The mixture A₁₀B₁₀ in a one-dimensional trap, with contact forces

Ten bosons A of mass 1 and ten bosons B of mass 4 move in ℝ, each with p²/2m + ½mx² (ħ = ω = 1). A pair at distance r has V = −0.2δ(r) for AA, V = −0.2δ(r) for AB and V = −0.1δ(r) for BB. E is the ground-state energy.

Bounds, including those on the pairs' levels, are rounded outwards (lower ones down, upper ones up). The gap and percentages come from the printed numbers.

The total mass is 10 + 40 = 50. Post's identity makes H − 1/2 a sum of pair terms ½wp² + ½kr² + V, with k = mm′/50 and w = (m + m′)²/(50mm′). For gδ(r) the lowest level is η√(wk), where 2Γ(¾ − η/2)/Γ(¼ − η/2) = −γ and γ = g/(w³k)^¼.
pair | number | k | w | √(wk) | γ | η | level ≥
AA | 45 | 1/50 | 2/25 | 0.04000 | −3.53553 | −6.2302 | −0.2493
AB | 100 | 2/25 | 1/8 | 0.1000 | −1.78885 | −1.5303 | −0.1531
BB | 45 | 8/25 | 2/25 | 0.1600 | −0.8839 | −0.2109 | −0.0338
So E ≥ 0.5 − 45 × 0.2493 − 100 × 0.1531 − 45 × 0.0338 = −27.5495.

The internal kinetic energy of A₁₀ and B₁₀ can be reshared, since any normalized mix of pᵢ − P/N, pⱼ − P′/N′ and two species' relative momentum is conjugate to r, with P and P′ their total momenta. A share s from N bosons of total mass M gives like pairs w = 4s/M, and n unlike pairs √w = Σ√(s(N − 1)²/Mn) + √((M + M′)²/50MM′n). A gives 0.37 (was 1/5) to AA and 0.63 (was 4/5) to AB; B gives 0.46 (was 1/5) to AB and 0.54 (was 4/5) to BB (20 ms to optimize).
pair | w, rounded down | √(wk) | γ | η | level ≥
AA | 0.37 × 2/5 ≥ 0.14800 | 0.05441 | −2.22883 | −2.4363 | −0.1326
AB | [√(0.63 × 81/1000) + √(0.46 × 81/4000) + √(1/800)]² ≥ 0.12799 | 0.10119 | −1.75742 | −1.47246 | −0.1490
BB | 0.54 × 1/10 ≥ 0.054000 | 0.1315 | −1.1869 | −0.5762 | −0.0758
Now E ≥ 0.5 − 45 × 0.1326 − 100 × 0.1490 − 45 × 0.0758 = −23.7780.

From above take exp(−½Σar²), with a = 0.14 for AA, 0.35 for AB and 0.83 for BB. A pair has ⟨r²⟩ = (1/2)R and ⟨δ⟩ = 1/√(πR), where R is its resistance in a network of conductances a. Modes within A have stiffness 10 × 0.14 + 10 × 0.35 = 4.9 and within B have stiffness 10 × 0.35 + 10 × 0.83 = 11.8. Energies are rounded up.
pair | R | (1/4)a(1/m + 1/m′) | (1/4)kR | ⟨V⟩ | all such pairs
AA | 2/4.9 ≈ 0.4082 | 0.0700 | 0.0021 | −0.1766 | −4.7025
AB | (9/10)/4.9 + (9/10)/11.8 + 1/35.00 ≈ 0.2885 | 0.1094 | 0.0058 | −0.2100 | −9.4800
BB | 2/11.8 ≈ 0.1695 | 0.1038 | 0.0136 | −0.1370 | −0.8820
With the centre of mass, E ≤ −14.5645.

So −23.7780 ≤ E ≤ −14.5645. The gap 9.2135 is 26% of the trial state's Σ|⟨V⟩| = 35.1, and resharing closed 29% of Post's. Gaussians of the unrounded widths overshoot the reshared levels by totals of 2.1937 for AA, 5.5704 for AB and 1.4423 for BB, leaving 0.0071 for the trial state's extra kinetic energy and rounding.

Changing only AB gives:
V for AB | A's share to AB | Post | reshared | upper
0.2δ(r) | 0.33 | −1.710 | 4.724 | 11.799
−0.1δ(r) | 0.49 | −14.470 | −9.663 | −5.251
−0.4δ(r) | 0.76 | −76.050 | −65.014 | −41.062